Local energies of the spin-½ XXZ chain with a field along x

Each site n ∈ ℤ has a spin Sₙ of length ½ (ħ = 1), and

H = Σₙ [−(SˣₙSˣₙ₊₁ + SʸₙSʸₙ₊₁) + 0.5 SᶻₙSᶻₙ₊₁ − 0.75 Sˣₙ].

Bound the ground-state energy per site, e, by Barta's inequality with Jastrow functions.

Bounds are rounded outwards (lower ones down, upper ones and ⟨H⟩ up), but a fraction's decimal after ≈ is rounded to the nearest. Gaps come from the printed bounds.

No off-diagonal element in the z basis is positive. The ground state is then nonnegative, so for any ψ > 0, e is an average of the local energy Hψ/ψ per site over configurations, and at least its minimum.

For ψ = 1 the local energy is −0.25 on the repeated pattern ↑, −1 on ↑↓, −0.75 on ↑↑↓ and −0.625 on ↑↑↑↓, and a search of all patterns finds nothing lower than −1.

For ψ = Πₙ u^(2 SᶻₙSᶻₙ₊₁), lowering Sᶻₙ and raising Sᶻₙ₊₁ multiplies ψ by u^(−2Sᶻₙ₋₁ + 2Sᶻₙ₊₂); lowering Sᶻₙ, by u^(−2Sᶻₙ₋₁ − 2Sᶻₙ₊₁) (with the values before the move).

pattern | local energy | at u = 5/6
↑ | 0.125 − 0.375u⁻² | −0.4150
↑↓ | −0.125 − 0.875u² | −0.7326
↑↑↓ | −0.625 − 0.125u² | −0.7118
↑↑↑↓ | −0.4375 − 0.09375(u⁻² + u²) | −0.6376
↑↑↓↓ | −0.375 − 0.25u⁻² | −0.7350

Each piece of the local energy depends on at most four consecutive spins, so a configuration is a path through overlapping words, and the lowest is a cycle. The table shows a few, including the lowest from a search of them all, the pattern ↑↑↓↓, so e ≥ −0.735.

For ψ = Πₙ u^(2 SᶻₙSᶻₙ₊₁) v^(2 SᶻₙSᶻₙ₊₂), lowering Sᶻₙ and raising Sᶻₙ₊₁ multiplies ψ by u^(−2Sᶻₙ₋₁ + 2Sᶻₙ₊₂) v^(−2Sᶻₙ₋₂ + 2Sᶻₙ₋₁ − 2Sᶻₙ₊₂ + 2Sᶻₙ₊₃); lowering Sᶻₙ, by u^(−2Sᶻₙ₋₁ − 2Sᶻₙ₊₁) v^(−2Sᶻₙ₋₂ − 2Sᶻₙ₊₂).

pattern | local energy | at u = 3/4, v = 19/20
↑ | 0.125 − 0.375u⁻²v⁻² | −0.6137
↑↓ | −0.125 − 0.5u²v⁻⁴ − 0.375u²v⁻² | −0.7040
↑↑↓ | −7/24 − (1/3)v² − 0.125u²v² | −0.6560
↑↑↑↓ | −0.25 − 0.09375(u⁻²v² + u²v²) − 0.1875v⁻² | −0.6558
↑↑↓↓ | −0.25u⁻²v⁴ − 0.375v² | −0.7004
↑↑↑↓↓↓ | −5/24 − (1/6)u⁻² − 0.125u⁻²v² | −0.7052

With words of six spins, the search finds no cycle below the pattern ↑↑↑↓↓↓, so e ≥ −476/675 ≈ −0.7052.

A matrix-product state of bond dimension 16 gives e ≤ −0.67873. Each row below optimizes one factor for every product of z components of its type and of even degree. The factors printed above were simplified, so a row of the same type can do better. A gap is the distance to −0.67873 as a fraction of |e| ≈ 0.67873.

products | factors | e ≥ | gap | some lowest patterns | ⟨H⟩ in ψ | time
pairs, distance ≤ 1 | 1 | −0.735 | 8.3% | ↑↓, ↑↑↓↓ | −0.6706 | 0.01 s
pairs, distance ≤ 2 | 2 | −0.704 | 3.7% | ↑↓, ↑↑↓↓, ↑↑↑↓↓↓ | −0.67825 | 0.01 s
pairs, distance ≤ 3 | 3 | −0.6862 | 1.1% | ↑↓, ↑↑↓↓↑↓, ↑↑↑↑↓↓↓↓ | −0.67865 | 0.01 s
pairs, distance ≤ 4 | 4 | −0.6856 | 1.0% | ↑, ↑↓, ↑↑↓↓ | −0.67866 | 0.01 s
pairs, distance ≤ 5 | 5 | −0.6850 | 0.92% | ↑, ↑↓, ↑↑↓↓ | −0.67866 | 0.03 s
pairs, distance ≤ 6 | 6 | −0.6848 | 0.89% | ↑, ↑↓, ↑↑↓↓ | not computed | 0.1 s
degree ≤ 4, distance ≤ 5 | 15 | −0.67951 | 0.11% | ↑, ↑↓, ↑↑↓↓ | −0.67873 | 0.1 s
degree ≤ 4, distance ≤ 6 | 26 | −0.67911 | 0.056% | ↑↓, ↑↑↓↓, ↑↑↑↑↑↓ | not computed | 0.5 s

So local energies and that state give −0.67911 ≤ e ≤ −0.67873. The lower bound comes from the optimized factors of the row “degree ≤ 4, distance ≤ 6”, by a separate certificate that is not printed. For comparison, locally translation-invariant density matrices on six spins give e ≥ −0.67886 (0.1 s), a gap of 0.00013, which is 2.9 times narrower than the 0.00038 of local energies. Altogether, with those density matrices, −0.67886 ≤ e ≤ −0.67873.